Ground-state bootstrap of two coupled Kerr oscillators with one- and two-photon driving

Bosonic modes a and b have, with no cut-off on the number of quanta,
  H = a†²a² + 2a†a + (a†² + a²) + b†²b² − 4b†b + 3(b† + b) − 0.25(a†b + b†a) + 2(a†²b + b†a²).
Bound its lowest eigenvalue E₀ on both sides.

Bounds, including derived ones, are rounded outwards (lower ones down, upper ones up). Widths and growth factors come from the printed numbers, and keep two significant digits.

Means are taken in a ground state, averaged over complex conjugation, so they are real. The equations of motion are
  [a, H] = 2a†a² + 4a†b + 2a† + 2a − 0.25b
  [b, H] = 2b†b² + 2a² − 0.25a − 4b + 3
Stationarity, ⟨[O, H]⟩ = 0, gives
  O = a: 2⟨a†a²⟩ + 4⟨b†a⟩ + 4⟨a⟩ − 0.25⟨b⟩ = 0
  O = b: 2⟨b†b²⟩ + 2⟨a²⟩ − 0.25⟨a⟩ − 4⟨b⟩ + 3 = 0
  O = a²: 4⟨a†a³⟩ + 8⟨a†ab⟩ + 6⟨a²⟩ + 4⟨a†a⟩ − 0.5⟨ab⟩ + 4⟨b⟩ + 2 = 0
  O = a†b: −2⟨a†b†a²⟩ + 2⟨b†²ab⟩ + 2⟨a†a²⟩ − 4⟨b†ab⟩ − 0.25⟨a†a⟩ − 2⟨ab⟩ − 6⟨b†a⟩ + 0.25⟨b†b⟩ + 3⟨a⟩ = 0
  O = ab: 2⟨a†a²b⟩ + 2⟨b†ab²⟩ + 2⟨a³⟩ + 4⟨b†²a⟩ − 0.25⟨a²⟩ − 2⟨ab⟩ + 2⟨b†a⟩ − 0.25⟨b²⟩ + 3⟨a⟩ = 0
No operator lowers the ground energy, so ⟨O†[H, O]⟩ ≥ 0:
  O = a: −2⟨a†²a²⟩ − 4⟨b†a²⟩ − 2⟨a²⟩ − 2⟨a†a⟩ + 0.25⟨b†a⟩ ≥ 0
  O = a†: 2⟨a†²a²⟩ + 4⟨b†a²⟩ + 2⟨a²⟩ + 6⟨a†a⟩ − 0.25⟨b†a⟩ + 2 ≥ 0
  O = b: −2⟨b†²b²⟩ − 2⟨b†a²⟩ + 0.25⟨b†a⟩ + 4⟨b†b⟩ − 3⟨b⟩ ≥ 0
  O = b†: 2⟨b†²b²⟩ + 2⟨b†a²⟩ − 0.25⟨b†a⟩ + 3⟨b⟩ − 4 ≥ 0
  O = a†a: −8⟨b†a²⟩ − 4⟨a²⟩ + 0.25⟨b†a⟩ ≥ 0
  O = a†b: 2⟨a†²b†a²b⟩ − 2⟨a†b†²ab²⟩ − 2⟨a†b†a³⟩ + 4⟨b†²a²b⟩ + 0.25⟨a†b†a²⟩ + 2⟨b†a²b⟩ + 10⟨a†b†ab⟩ − 0.25⟨b†²ab⟩ − 2⟨b†²b²⟩ − 2⟨b†a²⟩ − 3⟨a†ab⟩ + 0.25⟨b†a⟩ + 6⟨b†b⟩ − 3⟨b⟩ ≥ 0

By themselves, squares O†O with O above degree 2 add nothing, since their leading terms can't cancel. They count in the rows that impose both ⟨O†O⟩ ≥ 0 and ⟨O†[H, O]⟩ ≥ 0. The table has the least and greatest ⟨H⟩ that the constraints allow, for all O up to a degree, from exactly checked semidefinite duals. The width between them is relative to 2.21, the best upper bound's gain over the best coherent state, whose energy is about −17.450.

constraints | free moments | lower | upper | width | seconds
squares only | 37 | −19.82 | none | — | 0.05
both, degree 2 | 55 | −19.82 | −10.01 | 4.4 | 0.2
both, degree 3 | 126 | −19.65685 | −17.40 | 1.0 | 2
both, degree 4 | 236 | −19.6562984 | −19.6541 | 9.9×10⁻⁴ | 22

A trial state with 30 oscillator states a mode gives E₀ ≤ −19.6562972. With constraints left out at degree 3, each bound's distance from the opposite end of the best interval, [−19.6562984, −19.6562972], grows by the factor in brackets:

restriction | lower | upper
O above degree 2 only annihilates | −19.79 (×240) | −11.80 (×3.5)
O above degree 2 has at most one creation operator | −19.6663 (×18) | −12.42 (×3.2)
no O above degree 2 mixes modes | −19.675 (×34) | −14.43 (×2.3)
⟨O†[H, O]⟩ ≥ 0 only to degree 2, stationarity kept | −19.6596 (×6.0) | −12.90 (×3.0)
⟨O†O⟩ only to degree 2 | −19.79 (×240) | −14.39 (×2.3)

With ⟨H⟩ at most the trial state's energy, the constraints bound other means, beside uncertified values.

mean of | certified at degree 3 | an optimum with squares only
a†a | [2.2790, 2.2882] | 2.13
b†b | [4.3096, 4.3121] | 4.30
a†²a² | [5.254, 5.274] | 5.27
a† + a | [−2.974, −2.959] | −2.43
a†² + a² | [4.2715, 4.2796] | 4.18
a†b + b†a | [6.104, 6.134] | 4.96
a†b† + ab | [5.172, 5.194] | 4.24
a†b†ab | [9.037, 9.079] | 8.58

The best coherent state, rounded to a = −1.5 and b = −2, gives E₀ ≤ −17.437. The ratio ⟨a†²a²⟩/⟨a†a⟩² is in [1.003, 1.016], so the quanta are bunched. The covariance of a†a and b†b is negative, in [−0.830, −0.742].